A moment bootstrap for the Hubbard model on the decorated honeycomb lattice at n = 3/5

Spin-½ electrons move on an infinite two-dimensional lattice with sites A, B, C, D and E in each cell. Each cell's bonds, with the far end's cell offset in brackets, are A–C, B–C, B–D, B–E, D–A(1,0), E–A(0,1). Coordination numbers are 3 for A and B, and 2 for C, D and E.

  H = −Σ_bonds t T_ij + Σ_sites U d_i,

with T_ij = Σ_σ (c†_iσ c_jσ + h.c.), n_i = n_i↑ + n_i↓ and d_i = n_i↑ n_i↓. Here t = 1 and U = 2. There are n = 3/5 electrons per site, or 3 per cell, and e is the ground-state energy per site. Which families of operators raise the lower bound on e most?

Bounds on e are rounded outwards (lower ones down, upper ones up). Gaps and percentages come from the rounded bounds.

For any operators O_a, the matrix ⟨O_a† O_b⟩ is positive semidefinite. The expectation values (moments) of a ground state averaged over the symmetries of H obey this. So the least energy of all symmetric moments that do, and that have the given density, is a lower bound, which a sum of squares certifies. Sites are named by position, so B10 is site B of cell (1,0). The equations of motion
  [c↑(A11), H] = −[c↑(D01) + c↑(E10) + c↑(C11)] + 2 n↓(A11) c↑(A11),
  [c↑(C00), H] = −[c↑(A00) + c↑(B00)] + 2 n↓(C00) c↑(C00)
suggest which O to try.

Positive density matrices on single bonds, kept throughout, give e ≥ −1.36535. At that optimum the amplitudes g = ⟨c†_i↑ c_j↑⟩ around site A have Σg² = 3 × 0.3031² ≈ 0.276, above Pauli's limit ⟨n↑⟩(1 − ⟨n↑⟩) = 0.349 × 0.651 ≈ 0.227. Operators are taken from windows: those of radius 0 to 3, counted in bonds, around the sites A00 C00 hold 2, 5, 9 and 15 sites. Taking as O every c_i and c†_i in the largest window gives −1.15492. That optimum has Σg² = 3 × 0.2436² ≈ 0.178. The site is empty, spin up, spin down or doubly occupied with probabilities 0.3035, 0.34255, 0.34255 and 0.0114, for which Cauchy–Schwarz allows 0.34255(√0.3035 + √0.0114)² ≈ 0.148, so no state has these moments. Adding b_iσ = (2n_i,−σ − 1)c_iσ gives −1.04834. With windows of radius 0, 1, 2 and 3 this bound is −1.36535, −1.09706, −1.06532 and −1.04834.

Upper bounds come from trial states. Uncorrelated sites, filled at random so as to minimize just the on-site terms, have energy 0. A Hartree–Fock state with no appreciable local spins and about equal densities on equivalent sites gives e ≤ −0.95190. Separate strips holding 17/18 of the bonds, in matrix-product states of bond dimension 120, give e ≤ −0.92927. A gap is the distance from a lower bound to −0.95190, relative to the energy 0.95190 gained over the uncorrelated sites.

Each round now tries every remaining family and keeps the best. One-site operators fill the window of radius 3, and the others that of radius 2, which has 8 bonds. Here a pair i, j is a bond; a triple i, j, k is any three connected sites; l is two bonds from i; ñ_i = n_i − 1; S is the spin. Adjoints and all spin components are included. The 4-site ρ is the density matrix of the sites B00 C00 D00 E00. A ground state also has ⟨[H, O]⟩ = 0, which is tried for number-conserving O of low degree whose equation needs no new moments. Trials above a size limit were skipped. Each entry is the rise of the rounded lower bound, in percent of the distance 0.09644 from −1.04834 to the upper bound, and 0 stands for anything under 0.05.
family | new moments at first | round 1 | round 2 | round 3 | round 4 | round 5
{n_i, n_i², S_i, c†_i c_j} | 152 | 0.9 | 0.1 | 0.5 | 0 | 0
{c_i c_i, c_i c_j} | 49 | 0 | 0 | 0.1 | 0 | 0
ñ_i c_j | 97 | 12.9 | 1.6 | 2.4 | kept | kept
S_i c_j | 118 | 17.3 | kept | kept | kept | kept
c†_i c_j c_j | 97 | 0.2 | 1.5 | 1.6 | 0.9 | kept
S_i b_j | 118 | 4.3 | 1.3 | 0.9 | 0.3 | not tried
ñ_i b_j | 97 | 3.7 | 0.2 | 1.2 | 0.3 | not tried
c†_i c_j c_k | 564 | 4.9 | 3.5 | kept | kept | kept
ñ_i ñ_j c_k | 293 | 0 | 0 | 0.8 | not tried | not tried
c†_i c_l | 44 | 0 | 0 | 0 | 0 | 0
ñ_i c_l | 126 | 0.1 | 0.3 | 1.5 | 0.4 | not tried
S_i c_l | 150 | 0.4 | 2.4 | 1.9 | not tried | not tried
4-site ρ | 195 | 9.3 | 0.6 | 1.3 | 0.3 | not tried
⟨[H, O]⟩ = 0 | 0 | 0.4 | 0.1 | 0.3 | 0.2 | 0.5
Once S_i c_j is in, the gain from S_i c_l grows from 0.4% to 2.4%. Once S_i c_j is in, the gain from c†_i c_j c_j grows from 0.2% to 1.5%. Most of what ñ_i c_j offered in round 1 is also supplied by S_i c_j. Most of what 4-site ρ offered in round 1 is also supplied by S_i c_j.

In the ladder each row adds to those above it. The last columns are some uncertified means at one optimum. Sums and limits use their unrounded values.
added | moments | largest matrix | seconds for this solve alone | lower bound | gap | d_i on A and B | d_i on C, D and E | T_ij | S_i·S_j | Σg² | its Cauchy–Schwarz limit
bonds only | 14 | 4 | <0.1 | −1.36535 | 43% | 0.064 | 0.032 | 1.213 | −0.102 | 0.276 | 0.210
c_i | 30 | 15 | <0.1 | −1.15492 | 21% | 0.011 | 0.004 | 0.974 | −0.165 | 0.178 | 0.148
b_i | 69 | 30 | <0.1 | −1.04834 | 10% | 0.052 | 0.027 | 0.935 | −0.113 | 0.164 | 0.200
S_i c_j | 187 | 46 | <0.1 | −1.03165 | 8.4% | 0.077 | 0.033 | 0.944 | −0.105 | 0.167 | 0.217
c†_i c_j c_k | 938 | 100 | 2 | −1.02829 | 8.0% | 0.080 | 0.035 | 0.945 | −0.102 | 0.167 | 0.218
ñ_i c_j | 1174 | 116 | 3 | −1.02595 | 7.8% | 0.082 | 0.036 | 0.946 | −0.101 | 0.168 | 0.219
c†_i c_j c_j | 1446 | 132 | 6 | −1.02506 | 7.7% | 0.083 | 0.037 | 0.946 | −0.102 | 0.168 | 0.220
⟨[H, O]⟩ = 0 | 1446 | 132 | 5 | −1.02458 | 7.6% | 0.085 | 0.037 | 0.948 | −0.102 | 0.168 | 0.221

From the bound −1.02458 after round 5, leaving out c_i costs 0.03171; S_i c_j costs 0.00374; b_i costs 0.00329; c†_i c_j c_k costs 0.00216; ñ_i c_j costs 0.00201; c†_i c_j c_j costs 0.00119; ⟨[H, O]⟩ = 0 costs 0.00048.

The gap 0.07268 of the best bound splits among the terms of H by the difference of their uncertified means:
term | coefficient per site | mean in the bound | in the best trial state | part of the gap
d_i on A and B | 0.8 | 0.085 | 0.127 | 0.034
d_i on C, D and E | 1.2 | 0.037 | 0.069 | 0.038
T_ij | −1.2 | 0.948 | 0.947 | 0.001

Result: −1.02458 ≤ e ≤ −0.95190, a gap of 7.6%.